Quantum free energy of an ion in a soft cubic cage at T = 1/2

With ħ and Boltzmann's constant 1, H = (p_x² + p_y² + p_z²)/2 + V on the whole of space, and V = −x² − y² − z² + (x² + y² + z²)² + (1/2)x⁴ + (1/2)y⁴ + (1/2)z⁴. Bound F = −T ln Z, where Z = tr e^(−H/T).

Bounds are rounded outwards (lower ones down, upper ones up), and the gaps between them come from the printed numbers, unless stated otherwise.

Expanded, V = (3/2)x⁴ + 2x²y² + 2x²z² + (3/2)y⁴ + 2y²z² + (3/2)z⁴ − x² − y² − z².

Take a Gaussian state centred at 0 with covariances [1/4, 0, 0; 0, 1/4, 0; 0, 0, 1/4] in position and [11/10, 0, 0; 0, 11/10, 0; 0, 0, 11/10] in momentum. By Wick, ⟨x⁴⟩ = 3/16, ⟨x²y²⟩ = 1/16, ⟨x²z²⟩ = 1/16, ⟨y⁴⟩ = 3/16, ⟨y²z²⟩ = 1/16, ⟨z⁴⟩ = 3/16, ⟨x²⟩ = 1/4, ⟨y²⟩ = 1/4 and ⟨z²⟩ = 1/4, so ⟨H⟩ = 33/20 + 9/32 + 1/8 + 1/8 + 9/32 + 1/8 + 9/32 − 1/4 − 1/4 − 1/4 = 339/160. The covariances' product has eigenvalues (n + ½)² = 11/40, 11/40, 11/40, and those Bose occupations give the entropy S = Σ[(n + 1)ln(n + 1) − n ln n] ≈ 0.3459. Any state has ⟨H⟩ − TS ≥ F (Gibbs–Bogoliubov), so F ≤ 1.9458.

Oscillator states |n,m,l⟩ of frequencies 13/6, 13/6 and 13/6 have ⟨H⟩ ≈ 0.479290n² + 0.426036nm + 0.426036nl + 0.479290m² + 0.426036ml + 0.479290l² + 1.52712n + 1.52712m + 1.52712l + 1.97115, whose lowest values are 1.971, 3.978, 3.978, 3.978, 6.410, 6.410, 6.410. By Peierls's inequality their Boltzmann factors sum to at most Z, so all those with n, m, l ≤ 9 together give F ≤ 1.9445.

From below, V = (4/3)x² + (4/3)y² + (4/3)z² − 7/6 + P with P = (x² + y² + z² − 1)² + (1/2)(x² − 1/3)² + (1/2)(y² − 1/3)² + (1/2)(z² − 1/3)² ≥ 0. Dropping P lowers every level, and leaves a harmonic well with floor −7/6 and ω² = 8/3, 8/3, 8/3. The floor plus Σ T ln(2 sinh(ω/2T)), about −1.16667 + 0.79704 + 0.79704 + 0.79704, gives F ≥ 1.2244.

Another split, picked for its gap in a larger basis, is V = 6x² + 6y² + 6z² − 21/2 + P with P = (x² + y² + z² − 3)² + (1/2)(x² − 1)² + (1/2)(y² − 1)² + (1/2)(z² − 1)². Now keep P, and let Π project on the harmonic well's states of few quanta. The levels of ΠHΠ bound F from above. Replacing P by the smaller PΠ(ΠPΠ)⁻¹ΠP (Bazley–Fox) bounds it from below, and changes only finitely many harmonic levels, so the rest sum exactly. Gaps are relative to the estimated mean energy above V's minimum, Δ ≈ 2.24.
quanta | states | F ≥ | F ≤ | gap/Δ | time
1 | 4 | 0.263 | 2.544 | 102% | 0.01 s
2 | 10 | 1.755 | 1.927 | 7.7% | 0.01 s
3 | 20 | 1.860 | 1.904 | 2.0% | 0.02 s
4 | 35 | 1.8748 | 1.8788 | 0.18% | 0.04 s
6 | 84 | 1.87565 | 1.87634 | 0.031% | 0.1 s
8 | 165 | 1.875781 | 1.875825 | 0.0020% | 0.5 s
11 | 364 | 1.8757897 | 1.8757919 | 9.8×10⁻⁵% | 1 s
14 | 680 | 1.8757900 | 1.8757902 | 8.9×10⁻⁶% | 3 s
With 20 states the first levels lie in [1.89, 1.94], [3.85, 3.88], [3.85, 3.88], [3.85, 3.88], [5.60, 6.71], [5.60, 6.71], [5.60, 6.71]. With the first split, 84 states would leave an unrounded gap of 0.54% of Δ. That split's harmonic bound beats the first row's lower bound.

These are the bounds on F over a range of temperatures, with each simple method's parameters chosen anew.
T | harmonic: F ≥ | 680 states | Gaussian: F ≤ | Peierls: F ≤
1 | 0.678 | [1.489, 1.490] | 1.610 | 1.590
1/2 | 1.224 | [1.875, 1.876] | 1.946 | 1.945
1/4 | 1.284 | [1.905, 1.906] | 1.969 | 1.968
1/8 | 1.286 | [1.905, 1.906] | 1.969 | 1.967